The Neumann gap of an undecomino

· A B C
D E · ·
F G H ·
I · J K

With ∂ψ/∂n = 0 on the boundary of these 11 unit squares, the continuum −∇² has λ₁ = 0. Bound λ₂. Where does the comparison with a graph lose?

Bounds are rounded outwards (lower ones down, upper ones up). Widths come from the printed bounds.

Let m be the mean of ψ on a square. Over adjacent pairs, Σ(m − m′)² ≤ ∫|∇ψ|², and the variance within the squares is at most ∫|∇ψ|²/π². Adding the variances between and within them gives 1/λ₂ ≤ 1/a + 1/π², where a is the gap of the squares' graph Laplacian.

Dropping DF leaves a tree. Join every pair of squares by its path. By Cauchy–Schwarz, 11/a is at most the largest total length of the paths through one link.

link | smaller side | sizes | each side's summed distances to it | total length
EG | ABCDE | 5, 6 | 7, 9 | 5×6 + 6×7 + 5×9 = 117
AE | ABC | 3, 8 | 3, 16 | 3×8 + 8×3 + 3×16 = 96
GH | HJK | 3, 8 | 3, 15 | 3×8 + 8×3 + 3×15 = 93
AB | BC | 2, 9 | 1, 24 | 2×9 + 9×1 + 2×24 = 75
HJ | JK | 2, 9 | 1, 23 | 2×9 + 9×1 + 2×23 = 73
FG | FI | 2, 9 | 1, 18 | 2×9 + 9×1 + 2×18 = 63
BC | C | 1, 10 | 0, 33 | 10 + 33 = 43
JK | K | 1, 10 | 0, 32 | 10 + 32 = 42
FI | I | 1, 10 | 0, 27 | 10 + 27 = 37
DE | D | 1, 10 | 0, 21 | 10 + 21 = 31

So a ≥ 11/117 and λ₂ ≥ 0.0931. The full Laplacian has the diagonal (2, 2, 1, 2, 3, 3, 3, 2, 1, 2, 1). With 0.161 taken off it, the pivots are 1.84, 1.30, 0.067, 1.84, −1.11, 2.56, 3.64, 1.56, 0.436, 1.20, 0.0035. Only E's is negative, so a > 0.161 and λ₂ ≥ 0.158. From above, try a bilinear ψ with these corner values:

  ·  11  14  21  24
  1   5  11  21  24
  0  −1  −5 −11   ·
 −3  −4 −11 −15 −19
 −4  −4 −16 −17 −18

Summed from A to K, ∫|∇ψ|² = (252 + 456 + 54 + 112 + 832 + 60 + 312 + 304 + 4 + 120 + 48)/6 = 1277/3, ∫ψ² = (3906 + 10326 + 18252 + 106 + 616 + 174 + 1146 + 4120 + 508 + 7890 + 10734)/36 = 28889/18 and ∫ψ = −1/4. Without its mean, ψ gives λ₂ ≤ 0.266. On triangles of diameter h, Crouzeix–Raviart elements with Liu's correction, and conforming linear ones, give these lower and upper bounds:

h | edges | lower | upper | width/upper | time
1 | 77 | 0.192 | 0.271 | 29% | 10 ms
1/2 | 286 | 0.211 | 0.242 | 13% | 20 ms
1/4 | 1100 | 0.219 | 0.232 | 5.6% | 40 ms
1/8 | 4312 | 0.2227 | 0.2276 | 2.2% | 0.3 s (also bounding λ₃ to λ₆)

Test each step on an accurate normalized trial state, of energy 0.2251 (uncertified). Its Σ(m − m′)² is 0.163, which is 72% of that energy. Its means carry 98.4% of the norm, and their Rayleigh quotient on the graph is 0.166, against a ≈ 0.162. The largest jumps in m are 0.20 at AE, 0.17 at EG, 0.16 at AB and 0.16 at GH.